Bazley's bounds for two charged anyons with statistics parameter 2/5 in a trap

Two anyons in a plane gain the phase exp(iπα), α = 2/5, on exchange, and their wavefunction vanishes at contact. They have H = ½(p₁² + p₂² + r₁² + r₂²) + V in oscillator units, with V = 1/r at distance r. E is the second level with relative angular momentum −2 + α and an unexcited centre of mass.

Bounds are rounded outwards (lower ones down, upper ones up). Gaps and other percentages come from the printed numbers.

Write the state as f(r) times the free r^(8/5) exp(−r²/4). On f, H = 18/5 + K + V, and means ⟨…⟩ have the weight r^(21/5) exp(−r²/2). Here Krᵏ = k rᵏ − k(k + 16/5) rᵏ⁻², so Kr² = −52/5 + 2r². ⟨Krᵏ⟩ = 0 and ⟨r⟩ = μ = √2 Γ(31/10)/Γ(13/5) ≈ 2.173930 give ⟨r⁻¹⟩ = (5/21)μ, ⟨r²⟩ = 26/5, ⟨r³⟩ = (31/5)μ, ⟨r⁴⟩ = 936/25 and ⟨r⁵⟩ = (1271/25)μ.

K has eigenfunctions f₀ = 1 and f₁ = 1 − (5/26)r², at 0 and 2, and ⟨f₁²⟩ = ⟨1 − (5/13)r² + (25/676)r⁴⟩ = 1 − 2 + 18/13 = 5/13. If P projects on the first n, Schwarz's inequality gives Bazley's V ≥ P(PV⁻¹P)⁻¹P. K plus this smaller operator is an n × n matrix with all other levels untouched, so its levels are lower bounds. V⁻¹ = r needs
⟨f₀|r|f₀⟩ = ⟨r⟩ = μ
⟨f₀|r|f₁⟩ = ⟨r − (5/26)r³⟩ = μ − (31/26)μ = −(5/26)μ
⟨f₁|r|f₁⟩ = ⟨r − (5/13)r³ + (25/676)r⁵⟩ = μ − (31/13)μ + (1271/676)μ = (335/676)μ.
Normalized, V⁻¹ ≈ [[2.174, −0.6741], [−0.6741, 2.801]], which is inverted before rounding.
For n = 2, inverting and adding K gives [[0.4971, 0.1196], [0.1196, 2.3858]], with second eigenvalue 1.44145 + √(0.94435² + 0.1196²) ≈ 2.393 < 4, so E − 18/5 ≥ 2.393.

From above, ⟨1/r − (5/26)r⟩ = (5/21)μ − (5/26)μ = (25/546)μ and ⟨1/r − (5/13)r + (25/676)r³⟩ = (5/21)μ − (5/13)μ + (155/676)μ = (1175/14196)μ give the Ritz matrix [[0.518, 0.161], [0.161, 2.468]], with second eigenvalue 1.493 + √(0.975² + 0.161²) ≈ 2.481. Here are the bounds on E − 18/5, with gaps relative to V's shift of this level, about 0.459.
n | lower | upper | gap
2 | 2.393 | 2.481 | 19%
3 | 2.434 | 2.463 | 6.3%
4 | 2.445 | 2.461 | 3.5%
8 | 2.4557 | 2.4589 | 0.70%
16 | 2.45796 | 2.45866 | 0.15%
32 | 2.45847 | 2.45864 | 0.037%
The last step divides the gap by 0.15/0.037 ≈ 4.1 ≈ 2^2.0, and 94% of the rest is the lower bound's, measured from the middle of the final enclosure. Even functions miss the cusp f′(0)/f(0) = 5/21. Inner projections and Rayleigh–Ritz on 6 powers of r, odd ones included (20 ms), give 2.458629771 ≤ E − 18/5 ≤ 2.458629821. Altogether 6.058629771 ≤ E ≤ 6.058629821.